Counting the vibrational levels of ²⁴Mg–⁸⁶Kr

Let ρ = r/(4.7 Å) > 0 be the scaled separation in ²⁴Mg–⁸⁶Kr, and u = 1/ρ. Without rotation, in cm⁻¹,

H = −B d²/dρ² + V, B = 0.0407, V = −105.2u⁶ − 156.9u⁸ + 179.9u¹⁰.

B belongs to the reduced mass 18.75 daltons. V was fitted to counterpoise-corrected CCSD(T) energies in a diffuse triple-zeta basis from 4.0 to 10.5 Å (rms error 4% of the depth), so its coefficients are not the true long-range constants. The rounded numbers define H, whose continuum starts at 0.

Bound the number N of negative eigenvalues, and the scattering length of this model. All claims are about this model, not about experiment.

Bounds on the scattering length, and figures marked "at least" or "at most", are rounded outwards (lower ones down, upper ones up).

The substitution ψ(ρ) = ρφ(u) turns ⟨H⟩/B into ∫(φ′² + qφ²)du, where bound states have φ(0) = 0, and

q = V/(Bu⁴) ≈ −2585u² − 3855u⁴ + 4420u⁶.

The long tail is now a finite well, since q ≥ 0 beyond u ≈ 1.14733. Bargmann's bound is the integral of u|q| over that well, about 1119.75 + 1465.61 − 1659.08 = 926.28, so N ≤ 926.

The curve Au¹⁰ − Cu⁶ is solvable at zero energy, by u·exp(−√(A/B)u⁴/4) times Laguerre polynomials, and gains a level each time C/√(AB) passes 5, 13, 21, …. It lies under V for A = 99 and C = 181.3, as 76.1 − 156.9u² + 80.9u⁴ ≥ 0. Then C/√(AB) = 90.32, so N ≤ 11.

By Sturm's oscillation theorem, N is the number of nodes of the solution of φ″ = qφ that decays into the repulsive wall; it need not vanish at u = 0. Enclose q between staircases and integrate from a point beyond which q ≥ 0. The higher staircase, started with φ = 0, raises H and can only lose nodes. The lower one, started with φ′ = 0, can only gain them. On 8 steps of 0.15, with the phase 0.15√(−q) of each step in units of π:

u | q at most | phase | nodes so far | q at least | phase | nodes so far
1.2 to 1.05 | 1490 | – | 0 | −1620 | 1.92 | 2
1.05 to 0.9 | −1610 | 1.92 | 2 | −2280 | 2.28 | 4
0.9 to 0.75 | −1880 | 2.07 | 4 | −2280 | 2.28 | 6
0.75 to 0.6 | −1220 | 1.67 | 5 | −1890 | 2.08 | 9
0.6 to 0.45 | −640 | 1.21 | 7 | −1230 | 1.67 | 10
0.45 to 0.3 | −260 | 0.77 | 7 | −650 | 1.22 | 11
0.3 to 0.15 | −60 | 0.37 | 8 | −270 | 0.78 | 12
0.15 to 0 | 0 | – | 8 | −70 | 0.40 | 13

These staircases give 8 ≤ N ≤ 13. Once the two counts agree, no level crosses zero between the staircases, and the scattering length −4.7φ′(0)/φ(0) Å lies between theirs. Starting from u = 1.3:

steps | N | scattering length (Å) | time
16 | 9 to 11 | no bound | 20 ms
64 | 10 | [−2962, 21] | 100 ms
256 | 10 | [−4, 10] | 20 ms
1024 | 10 | [2.8, 5.9] | 60 ms
4096 | 10 | [4.00, 4.76] | 200 ms
16384 | 10 | [4.29, 4.48] | 800 ms
65536 | 10 | [4.360, 4.408] | 3.3 s

So ²⁴Mg–⁸⁶Kr has exactly 10 vibrational levels in this model. Bargmann's integral is 92.6 times that, and the solvable curve has 1 too many. The semiclassical count, the integer part of ∫√(−q)du/π + 3/8 = 10.704, is right. Gribakin and Flambaum's estimate of the length is 16.0185(1 − tan 10.2041565π) = 4.058 Å, which is too low by at least 0.30 Å. Some other isotopes, with 65536 steps:

pair | B | semiclassical | N | scattering length (Å)
²⁴Mg–⁸²Kr | 0.04114 | 10.65 | 10 | [8.174, 8.212]
²⁴Mg–⁸⁴Kr | 0.04092 | 10.68 | 10 | [6.380, 6.422]
²⁵Mg–⁸²Kr | 0.03985 | 10.81 | 10 | [−7.738, −7.638]
²⁶Mg–⁸⁶Kr | 0.03825 | 11.03 | 11 | [192.8, 196.6]

Gaps and ratios use the printed bounds unless stated. Intermediate decimals and uncertified values are each rounded from full precision.